The one-dimensional exponential model of H₄

Four electrons on a continuous line repel by w(r) = exp(−r/2), in atomic units. Fixed nuclei of charges 1, 1, 1 and 1 at x = −5, −1, 1 and 5 attract each with v(x) = −exp(−|x + 5|/2) − exp(−|x + 1|/2) − exp(−|x − 1|/2) − exp(−|x − 5|/2). E is the lowest singlet, and E′ the lowest triplet. Nuclear repulsion is not included.

Bounds, including those on v, orbital energies and Onsager's cost, are rounded outwards (lower ones down, upper ones up). Gaps come from the printed numbers.

Cutting the line at ±14 with Neumann conditions can only lower E, and v ≥ −0.014 outside. With one, two, three or four electrons out there, their repulsion dropped and the rest bounded as below, the energy is at least −2.709 − 0.014 = −2.723, −2.081 − 2 × 0.014 = −2.109, −1.272 − 3 × 0.014 = −1.314 or −4 × 0.014 = −0.056. So a lower bound for |x| < 14 holds on the whole line, up to −2.723.

At the nuclei, v(1) = −exp(−3) − exp(−1) − 1 − exp(−2) = −1.553 and v(5) = −exp(−5) − exp(−3) − exp(−2) − 1 = −1.192. Inside the cuts, orbitals 1 to 6 have energies of at least −1.272, −0.944, −0.822, −0.724, −0.456, −0.279. Dropping w gives E ≥ −2 × 1.272 − 2 × 0.944 = −4.432.

Onsager: w is positive definite, so the four electrons with countercharges 0.7, 0.8, 0.8 and 0.7 at −5, −1, 1 and 5 have energy ≥ 0, self-terms included. In place of their repulsion, v becomes −0.3 exp(−|x + 5|/2) − 0.2 exp(−|x + 1|/2) − 0.2 exp(−|x − 1|/2) − 0.3 exp(−|x − 5|/2), at a cost of ½(4 + 0.7² + 0.8² + 0.8² + 0.7²)w(0) + 0.64w(2) + 1.12w(4) + 1.12w(6) + 0.49w(10) ≤ 3.577. The new levels inside the cuts give E ≥ −2 × 0.251 − 2 × 0.185 − 3.577 = −4.449, worse than dropping w.

A preliminary trial state gives E ≤ −3.14. Bazley's inequality w ≥ P[P(w + c)⁻¹P]⁻¹P − c holds for any projection P and shift c > 0. If P keeps the orbital products with energy under the cutoff −3.14 + 6c, all others stay at or above −3.14, and a finite matrix gives the bound. Projected singly, the pairs in the orbitals (1,1,2,2), even or odd under exchange, would trade means for harmonic means:
pair | number | ⟨w⟩ | 1/⟨1/(w + 0.05)⟩ − 0.05
(1,1) even | 1 | 0.570 | 0.453
(1,2) odd | 3 | 0.353 − 0.101 ≈ 0.252 | 0.172
(1,2) even | 1 | 0.353 + 0.101 ≈ 0.454 | 0.274
(2,2) even | 1 | 0.325 | 0.142
First order is about −4.432 + 0.570 + 3 × 0.252 + 0.454 + 0.325 ≈ −2.327. The cutoff −2.84 keeps 123 singlets and gives −3.173. The best trial state's main configurations in the first eight orbitals have these uncertified weights.
orbitals | energy | in that matrix's lowest state | in the best trial state
(1,1,3,3) | −2 × 1.272 − 2 × 0.822 = −4.188 | 0.3389 | 0.3271
(1,1,2,4) | −2 × 1.272 − 0.944 − 0.724 = −4.212 | 0.2478 | 0.2454
(1,1,4,4) | −2 × 1.272 − 2 × 0.724 = −3.992 | 0.1552 | 0.1505
(1,1,2,2) | −2 × 1.272 − 2 × 0.944 = −4.432 | 0.0910 | 0.0919
(1,1,3,5) | −2 × 1.272 − 0.822 − 0.456 = −3.822 | 0.0853 | 0.0833
(2,2,4,4) | −2 × 0.944 − 2 × 0.724 = −3.336 | 0.0128 | 0.0152
(1,1,2,6) | −2 × 1.272 − 0.944 − 0.279 = −3.767 | 0.0149 | 0.0149
all others | – | 0.0541 | 0.0717

Rayleigh–Ritz with walls at ±14 gives upper bounds, and gaps are relative to w's effect, 1.28.
c | cutoff | Neumann states | lower | upper | gap | time
0.05 | −2.84 | 123 | −3.173 | −3.147 | 2.0% | 0.10 s
0.15 | −2.24 | 361 | −3.1615 | −3.1545 | 0.55% | 0.21 s
0.3 | −1.34 | 1258 | −3.1585 | −3.1558 | 0.21% | 1.2 s
So −3.1585 ≤ E ≤ −3.1558. The trial state has ⟨Σw⟩ ≈ 0.925 and largest natural occupations 1.919, 1.110, 0.887, 0.073, with 1.00, 1.00, 1.00 and 1.00 electrons nearest to x = −5, −1, 1 and 5.

The same method encloses the other state.
state | bound without w (inside the cuts) | main orbitals and weight | lower | upper | minus E
lowest triplet | −4.310 | (1,1,3,4), 46% | −3.1585 | −3.1538 | [−0.0027, 0.0047]

Moving the four nuclei gives:
spacings | nuclear repulsion | that plus E | E′ − E (≥ 0 by Lieb–Mattis)
3, 1, 3 | w(1) + 2w(3) + 2w(4) + w(7) = 1.3537 | [−2.3997, −2.3918] | [0.0090, 0.0255]
3.5, 1.5, 3.5 | w(1.5) + 2w(3.5) + 2w(5) + w(8.5) = 0.9983 | [−2.4248, −2.4185] | [0, 0.0115]
4, 2, 4 | w(2) + 2w(4) + 2w(6) + w(10) = 0.74486 | [−2.4137, −2.4109] | [0, 0.0047]
4.5, 2.5, 4.5 | w(2.5) + 2w(4.5) + 2w(7) + w(11.5) = 0.5609 | [−2.3916, −2.3870] | [0, 0.0050]
5.5, 3.5, 5.5 | w(3.5) + 2w(5.5) + 2w(9) + w(14.5) = 0.3246 | [−2.3447, −2.3434] | [0, 0.0014]
So along this path the total has a local minimum between (3, 1, 3) and (4, 2, 4).